Zero-point energy of HBeBr with the exact kinetic energy

In HBeBr, let ρ₁ and ρ₂ be the vectors from the central Be to H and Br, in units of 1.322 and 1.961 Å, and θ the angle between them. Put uᵢ = 1/|ρᵢ|, zᵢ = 1 − uᵢ and d = cos θ + 1. With the commonest isotopes and the centre of mass removed, in cm⁻¹,

H = −9.571∇₁² − 0.05555∇₂² − (1.035∇₁ + 0.6974∇₂)² + V₁ + V₂ + (9.571u₁² + 0.05555u₂²)(1030d + 1090d²) + W,
V₁ = 112000z₁² + 30000z₁³ + 10000z₁⁶,
V₂ = 238000z₂² − 279000z₂³ + 8000000z₂⁶,
W = 2300z₁z₂.

The potential was fitted to B3LYP/def2-TZVPP gradients near equilibrium, except for the sixth powers, which were added to keep each Vᵢ above most of its quadratic term. The rounded numbers define H. Bound the lowest of its levels E₀ ≤ E₁ ≤ … with zero angular momentum. All claims are about this model, not about experiment.

Bounds, including any figure marked "at least", are rounded outwards (lower ones down, upper ones up), and the coefficients of inequalities in the safe direction. Gaps and percentages come from the printed bounds.

Three steps lead to a solvable operator below H. The term with the sum of gradients is the central Be atom's kinetic energy, which is nonnegative and is dropped. By Sturm's theorem V₁ ≥ 91000z₁² and V₂ ≥ 194000z₂². And completing squares, 2300z₁z₂ ≥ −263z₁² − 5030z₂².

At zero angular momentum ψ depends only on the lengths ρᵢ and on c = cos θ, and on ρ₁ρ₂ψ each −∇ᵢ² acts as −∂²/∂ρᵢ² + uᵢ²L², with L² = −∂_c(1 − c²)∂_c. What is left therefore separates, since both bonds see the same angular operator L² + 1030d + 1090d². Its lowest levels λ are at least 45.88 and 141.35, as found in Legendre polynomials with the potential among high degrees replaced by its minimum.

Each bond is then a Kratzer problem k(−∂²/∂ρ² + λu²) + Dz², with levels D(1 − g/n²) for g = D/k and n = v + ½ + √(g + λ + ¼), v = 0, 1, …. For Be–H, k = 9.571 and D = 91000 − 263 = 90737, so g ≈ 9480.41 and the lowest has n − √g ≈ 0.736599 and an energy of at least 1357.45. For Be–Br, k = 0.05555 and D = 194000 − 5030 = 188970, so g ≈ 3401800 and the lowest has n − √g ≈ 0.512505 and an energy of at least 104.97. Adding the two bonds' energies at the same λ, for quanta (v₁, v₂, angular), gives E₀ ≥ 1462.42 from (0, 0, 0), E₁ ≥ 1667 from (0, 1, 0), E₂ ≥ 1871.24 from (0, 2, 0) and E₃ ≥ 2075.15 from (0, 3, 0) (200 ms).

That bound on E₀ is 470 under the best upper bound below, or 24% of E₀. In the best trial state below (uncertified), the central atom's kinetic energy accounts for 257 of it, the lowered stretching curves for 136 and the cross terms for 5; the other 72 is gained by relaxing the state.

Temple's inequality needs a bound on E₁ above E₀ ≈ 1932.0, and 1667 is below it. Call the separable operator H₀. The levels of H₀ + t(H − H₀) rise with t, so a lower bound at one t holds at all larger t, and for H. If at some t a level's Ritz value is under the known bound on the next, Lehmann's method bounds that level and all lower ones from below. Starting from the separable state (0, 4, 0), with 520 functions (25 s):

t | known | Ritz value of the level beneath, at this t | new bounds
0.04 | E₄ ≥ 2278.73 | 2203.7 | E₃ ≥ 2203.7
0.14 | E₃ ≥ 2203.7 | 2164.6 | E₂ ≥ 2164.6
0.42 | E₂ ≥ 2164.6 | 2141.8 | E₁ ≥ 2141.8

Now take ρ₁^103.3 exp(−103ρ₁) ρ₂^663.9 exp(−663ρ₂) (1 − cos θ)^40 times a polynomial in ρ₁, ρ₂ and cos θ. All integrals are rational multiples of its norm (3.3 s). The Ritz energy ε is an upper bound, and with E₁ ≥ 2141.8 and the variance σ², Temple's lower bound is ε − σ²/(2141.8 − ε), provided that the denominator is positive.

degree | functions | ε | σ² | Temple's bound | gap/E₀
0 | 1 | 1946 | 37310 | 1755 | 9.9%
2 | 10 | 1932.4 | 1709 | 1924.1 | 0.43%
4 | 35 | 1931.99 | 66.83 | 1931.66 | 0.017%
6 | 84 | 1931.9778 | 1.800 | 1931.9691 | 0.00045%
8 | 165 | 1931.97755 | 0.04280 | 1931.97733 | 1.1×10⁻⁵%
10 | 286 | 1931.97754 | 0.001083 | 1931.97753 | 5.2×10⁻⁷%

So 1931.97753 ≤ E₀ ≤ 1931.97754 for HBeBr. The harmonic frequencies of this H are 2193.63, 681.87, 500.42 and 500.42, and half their sum, 1938.17, is too high by at least 6.1. The best state has ⟨z₁⟩ = 0.0119, ⟨z₂⟩ = 0.00282 and ⟨d⟩ = 0.024, uncertified.

Gaps and ratios use the printed bounds unless stated. Intermediate decimals and uncertified values are each rounded from full precision. The final lower bound is the row of degree 10.